An SU(N) antiferromagnet on a graph of nine sites and 14 bonds

Each site has one of N colours A, B, …, and Pᵢⱼ swaps two sites. Enclose the lowest eigenvalue E₀ of
  (a) H = 4P₁₂ + P₁₃ + 4P₂₃ + 2P₂₄ + 4P₃₄ + 4P₃₅ + 4P₃₆ + P₃₇ + 4P₃₈ + 4P₃₉ + 4P₄₆ + 4P₅₉ + 4P₇₈ + 2P₈₉, with N = 3
  (b) H = 2P₁₂ + 3P₁₃ + 2P₂₃ + 3P₂₄ + 2P₃₄ + 3P₃₅ + 3P₃₆ + 3P₃₇ + 2P₃₈ + 2P₃₉ + 2P₄₆ + 2P₅₉ + 2P₇₈ + 3P₈₉, with N = 3
  (c) H = 4P₁₂ + 3P₁₃ + 4P₂₃ + P₂₄ + 4P₃₄ + 3P₃₅ + 3P₃₆ + 3P₃₇ + 4P₃₈ + 4P₃₉ + 4P₄₆ + 4P₅₉ + 4P₇₈ + P₈₉, with N = 3

Bounds are rounded outwards (lower ones down, upper ones up). Percentages come from the rounded numbers as printed.

(a) Each swap is ±1, so E₀ ≥ −46. A group of sites is classified by Young diagrams of at most N rows, written by their row lengths. The sum of the swaps of a new site with the group equals the content of the new box, its column minus its row (Jucys and Murphy). Too few colours forbid the lowest contents. The swaps of two new sites with a group add up to their two contents minus their own swap, which must be 1 if their boxes share a row and −1 if they share a column. Split H into the left sides of
  P₂₃ + P₂₄ + P₃₆ + P₄₆ ≥ −2: adding 2 and 6 to {3, 4} gives at least 1 − 2 − 1 from (1, 1), −1 + 0 − 1 from (2)
  P₃₅ + P₃₈ + P₅₉ + P₈₉ ≥ −2: adding 3 and 9 to {5, 8} gives at least 1 − 2 − 1 from (1, 1), −1 + 0 − 1 from (2)
  2(P₂₃ + P₃₄ + P₃₅ + P₃₆ + P₃₈ + P₃₉) ≥ −4: site 3's box has content at least 1 − N = −2
  P₁₃ + P₂₃ + P₃₄ + P₃₅ + P₃₆ + P₃₇ + P₃₈ + P₃₉ ≥ −2: site 3's box has content at least −2
  P₂₄ + P₃₄ + P₄₆ ≥ −2: site 4's box has content at least −2
  P₃₉ + P₅₉ + P₈₉ ≥ −2: site 9's box has content at least −2
  4P₁₂ + 2P₄₆ + 2P₅₉ + 4P₇₈ ≥ −12
The shared terms add up: 2 + 1 + 1 = 4 for P₄₆, P₅₉, P₃₄, P₃₉; 1 + 2 + 1 = 4 for P₂₃, P₃₆, P₃₅, P₃₈; 1 + 1 = 2 for P₂₄, P₈₉. So E₀ ≥ −26.

For an upper bound, take the antisymmetric states of colours AB on sites 1 and 2; ABC on sites 3, 4 and 6; AC on sites 5 and 9; AB on sites 7 and 8. A swap is −1 within a group, and between groups its mean is the chance that the two colours agree. So ⟨H⟩ = 4·(−1) + 1/3 + 4·(1/3) + 2·(1/3) + 4·(−1) + 4·(1/3) + 4·(−1) + 1/3 + 4·(1/3) + 4·(1/3) + 4·(−1) + 4·(−1) + 4·(−1) + 2·(1/4) = −101/6 ≤ −16.8333.

Hence −26 ≤ E₀ ≤ −16.8333, a gap of 28% of the trial energy's depth below the spectrum's mean (at 46/3).

(b) Each swap is ±1, so E₀ ≥ −34. Split H into the left sides of
  (3/2)(P₁₂ + P₁₃ + P₂₄ + P₃₄) ≥ −3: adding 1 and 4 to {2, 3} gives at least 1 − 2 − 1 from (1, 1), −1 + 0 − 1 from (2)
  (3/2)(P₂₃ + P₂₄ + P₃₆ + P₄₆) ≥ −3: adding 2 and 6 to {3, 4} gives at least 1 − 2 − 1 from (1, 1), −1 + 0 − 1 from (2)
  (3/2)(P₃₅ + P₃₈ + P₅₉ + P₈₉) ≥ −3: adding 3 and 9 to {5, 8} gives at least 1 − 2 − 1 from (1, 1), −1 + 0 − 1 from (2)
  (3/2)(P₃₇ + P₃₉ + P₇₈ + P₈₉) ≥ −3: adding 3 and 8 to {7, 9} gives at least 1 − 2 − 1 from (1, 1), −1 + 0 − 1 from (2)
  P₁₃ + P₃₅ + P₃₆ + P₃₇ ≥ −2: site 3's box has content at least −2
  (1/2)(P₁₃ + P₂₃ + P₃₄ + P₃₅ + P₃₆ + P₃₇ + P₃₈ + P₃₉) ≥ −1: site 3's box has content at least −2
  (1/2)P₁₂ + (1/2)P₄₆ + (1/2)P₅₉ + (1/2)P₇₈ ≥ −2
Here 1/2 + 3/2 = 2 for P₁₂, P₄₆, P₅₉, P₇₈; 3/2 + 1 + 1/2 = 3 for P₁₃, P₃₆, P₃₅, P₃₇; 3/2 + 3/2 = 3 for P₂₄, P₈₉; 3/2 + 1/2 = 2 for P₃₄, P₂₃, P₃₈, P₃₉. So E₀ ≥ −17.

For an upper bound, take the antisymmetric states of colours ABC on sites 1, 2 and 4; ABC on sites 3, 5 and 6; ABC on sites 7, 8 and 9. So ⟨H⟩ = 2·(−1) + 3·(1/3) + 2·(1/3) + 3·(−1) + 2·(1/3) + 3·(−1) + 3·(−1) + 3·(1/3) + 2·(1/3) + 2·(1/3) + 2·(1/3) + 2·(1/3) + 2·(−1) + 3·(−1) = −10.

Hence −17 ≤ E₀ ≤ −10, a gap of 33% of the trial energy's depth below the spectrum's mean (at 34/3).

(c) Each swap is ±1, so E₀ ≥ −46. Split H into the left sides of
  (1/2)(P₁₂ + P₂₃ + P₂₄) ≥ −1: site 2's box has content at least −2
  (1/2)(P₂₃ + P₃₄ + P₃₈ + P₃₉) ≥ −1: site 3's box has content at least −2
  3(P₁₃ + P₂₃ + P₃₄ + P₃₅ + P₃₆ + P₃₇ + P₃₈ + P₃₉) ≥ −6: site 3's box has content at least −2
  (1/2)(P₂₄ + P₃₄ + P₄₆) ≥ −1: site 4's box has content at least −2
  (1/2)(P₃₈ + P₇₈ + P₈₉) ≥ −1: site 8's box has content at least −2
  (1/2)(P₃₉ + P₅₉ + P₈₉) ≥ −1: site 9's box has content at least −2
  (7/2)P₁₂ + (7/2)P₄₆ + (7/2)P₅₉ + (7/2)P₇₈ ≥ −14
Here 7/2 + 1/2 = 4 for P₁₂, P₄₆, P₅₉, P₇₈; 1/2 + 1/2 + 3 = 4 for P₂₃; 1/2 + 1/2 = 1 for P₂₄, P₈₉; 1/2 + 3 + 1/2 = 4 for P₃₄, P₃₈, P₃₉. So E₀ ≥ −25.

For an upper bound, take the antisymmetric states of colours ABC on sites 1, 2 and 3; AB on sites 4 and 6; AB on sites 5 and 9; AC on sites 7 and 8. So ⟨H⟩ = 4·(−1) + 3·(−1) + 4·(−1) + 1/3 + 4·(1/3) + 3·(1/3) + 3·(1/3) + 3·(1/3) + 4·(1/3) + 4·(1/3) + 4·(−1) + 4·(−1) + 4·(−1) + 1/4 = −185/12 ≤ −15.4166.

Hence −25 ≤ E₀ ≤ −15.4166, a gap of 31% of the trial energy's depth below the spectrum's mean (at 46/3).